Two biased qubits with Heisenberg exchange, and one mode with transverse coupling

With Pauli matrices X, Y, Z and an untruncated oscillator a, in units of a's quantum,
H = 0.1(X₁ + X₂) + Z₁ + Z₂ − 0.5(X₁X₂ + Y₁Y₂ + Z₁Z₂) + a†a + (0.4X₁ + 0.2X₂)(a + a†).
Bound the ground energy E from below, by sums of squares and by constraints on the ground state's moments.

Bounds are rounded outwards (lower ones down, upper ones up). Gaps and percentages come from the printed numbers.

H is real. A Ritz state with up to 6 quanta gives E ≤ −2.58264081, which is S ≈ 0.0727 below the uncoupled level at −2.50998. Dropping the square A†A with A = 0.4X₁ + 0.2X₂ + a leaves −0.2 + 0.1(X₁ + X₂) + Z₁ + Z₂ − 0.66X₁X₂ − 0.5(Y₁Y₂ + Z₁Z₂), so E ≥ −2.7181, a gap of 1.9 S.

Any other squares A†A may be dropped too, if what remains acts on the qubits alone. Letting A combine a, a† and qubit operators of the same symmetry gives −2.5838, closing 99% of that gap. Further terms in A, the best pair first, with the runners-up in brackets:
X₁X₂a and X₁X₂a†: −2.582664, 99.98% closed (in their place, the pair with Z₁a would reach about −2.582736 and that with Z₁Z₂a −2.582757).

Pruned and rounded, such a certificate is H = R + Σ Qᵢⱼvᵢ†vⱼ, with Q positive semidefinite and given by its lower triangle:
v = (X₁, iY₁, X₂, iY₂, Z₂, a, a†),
Q = [0.48; −0.443, 0.425; 0.205, −0.185, 0.09; −0.202, 0.193, −0.085, 0.09; −0.064, 0.067, −0.025, 0.031, 0.014; 0.264, −0.136, 0.145, −0.062, 0.024, 0.954; 0.136, −0.136, 0.055, −0.062, −0.024, 0, 0.046].
Expanding reproduces H's terms with oscillators, here up to adjoints:
X₁a: 0.264 + 0.136 = 0.4
X₂a: 0.145 + 0.055 = 0.2
a†a: 0.954 + 0.046 = 1
iY₁a: 0.136 − 0.136 = 0
iY₂a: 0.062 − 0.062 = 0
Z₂a: 0.024 − 0.024 = 0
What remains is R = −1.145 + 0.1X₁ + 0.114Z₁ + 0.038X₂ + 0.83Z₂ − 0.91X₁X₂ + 0.128X₁Z₂ − 0.886Y₁Y₂ − 0.5Z₁Z₂, whose lowest eigenvalue gives E ≥ −2.593. This short version closes 92% of the first gap.

Allowing every A that is linear in the oscillator is the same as minimizing ⟨H⟩ over moments of degree 2 with all ⟨A†A⟩ ≥ 0, and gives −2.58264082. An eigenstate also has ⟨[H, O]⟩ = 0.
A ground state has ⟨O†[H, O]⟩ ≥ 0 as well, since O cannot lower its energy. One case limits the fourth moment:
O = a²: ⟨0.8X₁a†²a + 0.4X₂a†²a + 2a†²a²⟩ ≤ 0.

With O running over the products whose commutator fits the degree, and ⟨Oᵢ†[H, Oⱼ]⟩ a positive matrix, these constraints leave the bound at −2.58264082, a gap of 1.4e-7 S, both at degree 2 (51 moments, 40 ms) and at degree 4 (125 moments, 0.2 s). The solver's residuals are bounded with the ground state's ‖aᵏψ‖ ≤ 0.6ᵏ, which follows from taking those powers for O. Maximizing ⟨H⟩ under all the constraints gives E ≤ −2.5826408 with no trial state.

With ⟨H⟩ held below the Ritz bound, the squares and commutators of degree 4, with the limits on fourth moments, enclose these moments of the equal mixture of ground states:
moment | optimum with squares of degree 2 (uncertified) | proved
⟨X₁⟩ | −0.139 | [−0.1388, −0.1387]
⟨Z₁⟩ | −0.958 | [−0.9579, −0.9578]
⟨X₂⟩ | −0.130 | [−0.1302, −0.1301]
⟨Z₂⟩ | −0.976 | [−0.9759, −0.9758]
⟨X₁X₂⟩ | 0.068 | [0.0683, 0.0684]
⟨Y₁Y₂⟩ | −0.008 | [−0.0083, −0.0082]
⟨Z₁Z₂⟩ | 0.937 | [0.9366, 0.9367]
⟨X₁a⟩ | −0.146 | [−0.1460, −0.1459]
⟨X₂a⟩ | −0.105 | [−0.1052, −0.1051]